The transverse-field Ising model on a polyhedron of 8 triangles and 2 quadrilaterals, at Γ = 2

With Pauli matrices on 8 sites, H = C − Γ Σ Xᵢ and C = Σ J ZᵢZⱼ over 16 bonds:
J = −1 on 1–2, 1–4, 1–5, 2–3, 2–5, 2–8, 3–4, 3–8, 4–5, 4–7, 4–8, 5–6, 5–7, 6–7, 6–8, 7–8
Bound the lowest energy E₀.

Bounds are rounded outwards (lower ones down, upper ones up), and the values g(b) are rounded down before they are summed. Errors come from the printed bounds.

C is least, −16, in 2 configurations, such as all up. So −16 − 8×2 = −32 ≤ E₀ ≤ −16. Give each site half of its bonds' energy, of size at most ½Σ|J|. Xᵢ anticommutes with that, so E₀ ≥ −3×√(2² + 1.5²) − 2×√(2² + 2²) − 3×√(2² + 2.5²) ≥ −22.762.

No off-diagonal element is positive, so E₀ ≥ min Hψ/ψ over configurations, for any ψ > 0 (Barta). Take ψ = r^(C/2) with r = 0.772. If flipping site i raises C by 2bᵢ, then Hψ/ψ = Σ g(bᵢ) with g(b) = −b/2 − 2×0.772ᵇ, which is at least −3.049 at b = 5, −2.711 at 4, −2.421 at 3, −2.192 at 2, −2.044 at 1, −2 at 0, −2.091 at −1, −2.356 at −2, −2.847 at −3, −3.631 at −4, −4.794 at −5. The worst configuration at each value of C:
C | configurations | down spins of the worst | Hψ/ψ
−16 | 2 | {} | 3g(5) + 2g(4) + 3g(3) ≥ −21.832
−10 | 6 | {1} | g(5) + g(4) + 4g(3) + g(2) + g(−3) ≥ −20.483
−8 | 4 | {2} | g(5) + g(4) + 3g(3) + 2g(1) + g(−4) ≥ −20.742
−6 | 12 | {5} | g(5) + 2g(3) + 2g(2) + 2g(1) + g(−5) ≥ −21.157
−4 | 28 | {1,3} | g(4) + 3g(3) + g(1) + g(0) + 2g(−3) ≥ −19.712
−2 | 40 | {2,6} | g(5) + g(2) + 4g(1) + g(−3) + g(−4) ≥ −19.895
0 | 54 | {4,6} | g(4) + 4g(1) + g(0) + g(−3) + g(−5) ≥ −20.528
2 | 52 | {2,4} | g(3) + g(2) + 2g(1) + 2g(−1) + g(−4) + g(−5) ≥ −21.308
4 | 36 | {1,2,3,4,6,7} | 3g(1) + 2g(0) + g(−1) + 2g(−5) ≥ −21.811
6 | 18 | {1,2,4,6,7} | g(1) + g(0) + 3g(−1) + g(−2) + g(−3) + g(−5) ≥ −20.314
8 | 4 | {2,4,6} | g(0) + 4g(−1) + g(−3) + g(−4) + g(−5) ≥ −21.636
So Barta's bound is E₀ ≥ −21.832.

The eigenvector certifies −20.32197 ≤ E₀ ≤ −20.32196. It has mean X ≈ 0.57, and weight ≈ 0.51 on the 2 minima of C. Optimized Barta and Rayleigh bounds, with sizes counted after symmetry, and errors from that upper end relative to the 4.32196 that it gains below −16:
  log ψ ∝ C (1 parameter): −21.823 (35%) and −20.074 (5.7%)
  a weight per bond (9 parameters): −21.478 (27%) and −20.081 (5.6%)
  + ZᵢZⱼ at distance 2 (18 parameters): −20.815 (11%) and −20.252 (1.6%)
  + any function of each bᵢ (30 parameters, 0.1 s): −20.402 (1.9%) and −20.3177 (0.099%)
Minimizing ⟨H⟩ subject only to ⟨O†O⟩ ≥ 0 needs no enumeration. It gives −20.767 (10%; 60 moments) with O spanned by 1 and single Paulis, −20.767 (10%; 141 moments) with bond ZZ too and −20.357 (0.81%; 868 moments, 0.8 s) with all bond strings.

The two simple lower bounds at other fields, each retuned:
Γ | anticommutation ≥ | r | Barta ≥ | E₀ ≤
0.25 | −16.14 | 0.49 | −16.14 | −16.06
1 | −17.96 | 0.66 | −17.62 | −17.05
3 | −28.99 | 0.8367 | −27.91 | −26.12
10 | −81.66 | 0.9495 | −81.09 | −80.43